Bounds on the magnetization curve of the spin-1 Heisenberg antiferromagnet on the centred pyrochlore lattice, J = (1, 1/3)

Spins 1 sit on the infinite centred pyrochlore lattice (an extra site inside every tetrahedron). Its 3D cell has six sites (A1 to A4, B1, B2), and A2(0,1,0) is A2 shifted by (0,1,0) cells. Each cell's 20 bonds form two symmetry classes:
class 1, J₁ = 1: A1–A2, A1–A2(0,1,0), A1–A3, A1–A3(1,0,0), A1–A4, A1–A4(0,0,−1), A2–A3, A2–A3(1,−1,0), A2–A4, A2–A4(0,−1,−1), A3–A4, A3–A4(−1,0,−1) (making a connected net)
class 2, J₂ = 1/3: A1–B1, A1–B2, A2–B1(0,−1,0), A2–B2, A3–B1(−1,0,0), A3–B2, A4–B1(0,0,1), A4–B2 (spokes, making a connected net)
H = Σ J Sᵢ·Sⱼ − h Σ Sᶻᵢ counts each bond once, with ħ = 1. Bound the ground-state energy per site e at every h ≥ 0, and the field h* at which all spins become polarized.

Decimal bounds and ranges are rounded outwards (lower ends down, upper ends up), the cone's coefficient of sin²θ up and its highest h down. Gaps and the trial energy's size come from the rounded bounds.

Let c₁, c₂ be the mean of ⟨S·S⟩ over each class, and m that of ⟨Sᶻ⟩, which by site letter is m = (2/3)m(A) + (1/3)m(B). Then e = 2c₁ + (4/9)c₂ − hm. A piece with total spin T has Tᶻ ≤ T, so any rising line under its levels, plotted against T, is an operator inequality in Tᶻ. Averaged over the piece's symmetry copies, it holds for these means in any state. S₁, S₂, … are a piece's spins as listed, and a sum of spins shares its letter with its quantum number.

The bond A1–A2 has levels −2, −1, 1 at T = 0, 1, 2, so c₁ ≥ max[−2, 2m(A) − 2, 4m(A) − 3].
The bond A1–B1 likewise gives c₂ ≥ max[−2, m(A) + m(B) − 2, 2m(A) + 2m(B) − 3].
(a) On the tetrahedron {A1, A2, A3, A4}, T = S₁+S₂+S₃+S₄ gives S₁·S₂ + S₁·S₃ + S₁·S₄ + S₂·S₃ + S₂·S₄ + S₃·S₄ = (1/2)T(T+1) − 4. Its lowest level for each T is −4, −3, −1, 2, 6 at T = 0, 1, 2, 3, 4, and Tᶻ averages to 4m(A). So
  6c₁ ≥ max[−4, 4m(A) − 4, 8m(A) − 5, 12m(A) − 7, 16m(A) − 10].
(b) On the 5-site simplex {A1, A2, A3, A4, B2}, T = S₁+…+S₅ gives (the sum of all pairs' products among S₁, S₂, S₃, S₄, S₅) = (1/2)T(T+1) − 5. Its lowest level for each T is −5, −4, −2, 1, 5, 10 at T = 0, 1, 2, 3, 4, 5, and Tᶻ averages to 4m(A) + m(B). So
  6c₁ + 4c₂ ≥ max[−5, 4m(A) + m(B) − 5, 8m(A) + 2m(B) − 6, 12m(A) + 3m(B) − 8, 16m(A) + 4m(B) − 11, 20m(A) + 5m(B) − 15].

Minimizing e under these, with c₁ ≤ 1, c₂ ≤ 1, |m(A)| ≤ 1 and |m(B)| ≤ 1, gives a broken line:
h | optimal c₁, c₂ | optimal m(A), m(B) | e ≥
0 to 2/3 | −2/3, −1/4 | −1/4, 1 | −13/9 − (1/6)h
2/3 to 8/3 | −2/3, 0 | 0, 1 | −4/3 − (1/3)h
8/3 to 14/3 | −1/2, 1/4 | 1/4, 1 | −8/9 − (1/2)h
14/3 to 20/3 | −1/6, 1/2 | 1/2, 1 | −1/9 − (2/3)h
20/3 to 26/3 | 1/3, 3/4 | 3/4, 1 | 1 − (5/6)h
above 26/3 | 1, 1 | 1, 1 | 22/9 − h
As e is concave in h, and its slope is at least −1, only the corners need proof, each by a positive combination of the inequalities. For example:
  h = 0: e = (4/3)c₁ + (2/9)(3c₁ + 2c₂) ≥ −8/9 − 5/9 = −13/9
  h = 14/3: e = (11/9)(−m(B)) + (4/9)(3c₁ − 4m(A)) + (1/9)(6c₁ + 4c₂ − 12m(A) − 3m(B)) ≥ −11/9 − 10/9 − 8/9 = −29/9
  h = 26/3: e = (7/3)(−m(B)) + (4/9)(3c₁ − 8m(A)) + (1/9)(6c₁ + 4c₂ − 20m(A) − 5m(B)) ≥ −7/3 − 20/9 − 5/3 = −56/9

Trial states give upper bounds. In the cone state the spins have azimuth 0° at A1, 150° at A2, 150° at A3, 300° at A4, 180° at B1, 330° at B2, advancing by 0°, 210° and 90° per cell along the axes, and one polar angle θ. So e ≤ −0.6844 sin²θ + (22/9) cos²θ − h cos θ, which is least at cos θ ≈ 0.1598 h, up to 1.
State 1 has A1 and A2 down and the rest up: c₁ = −1/3, c₂ = 0 and m = 1/3, so e ≤ −2/3 − (1/3)h.
State 2 has A1 down and the rest up: c₁ = 0, c₂ = 1/2 and m = 2/3, so e ≤ 2/9 − (2/3)h.
State 3 has all spins up: c₁ = 1, c₂ = 1 and m = 1, so e ≤ 22/9 − h.

The pieces are added one at a time below. Gaps are relative to 0.684, the size of the trial energy at h = 0. The last column is what the inequalities allow once e is at most the trial energy, before that is rounded.
h | e ≥ from bonds | with (a) | with (b) | e ≤ | gap | m over its saturated value
0 | −4.889 | −2.223 | −1.445 | −0.684 (cone) | 111% | ≤ 0.55
2 | −5.112 | −2.445 | −2.000 | −1.333 (state 1) | 98% | ≤ 0.70
4 | −5.778 | −3.223 | −2.889 | −2.444 (state 2) | 65% | 0.26 to 0.80
6 | −6.445 | −4.334 | −4.112 | −3.777 (state 2) | 49% | 0.46 to 0.92
8 | −7.334 | −5.778 | −5.667 | −5.555 (state 3) | 16% | 0.75 to 1.00

Above h = 26/3 the lower bound equals the polarized state's energy, so h* ≤ 26/3 < 8.667. The cone is lower than that state up to h = 6.257. Small tilts εu, with u = 1, 0, 0, −1, 0, 0 on A1, A2, A3, A4, B1, B2, do better. As Σ(uᵢ − uⱼ)² is 16 and 4 by class, they change a cell's energy by ε²/2 times hΣSᵢuᵢ² − ΣJSᵢSⱼ(uᵢ − uⱼ)² = 2h − 52/3, which is negative for h < 26/3. So h* = 26/3 exactly.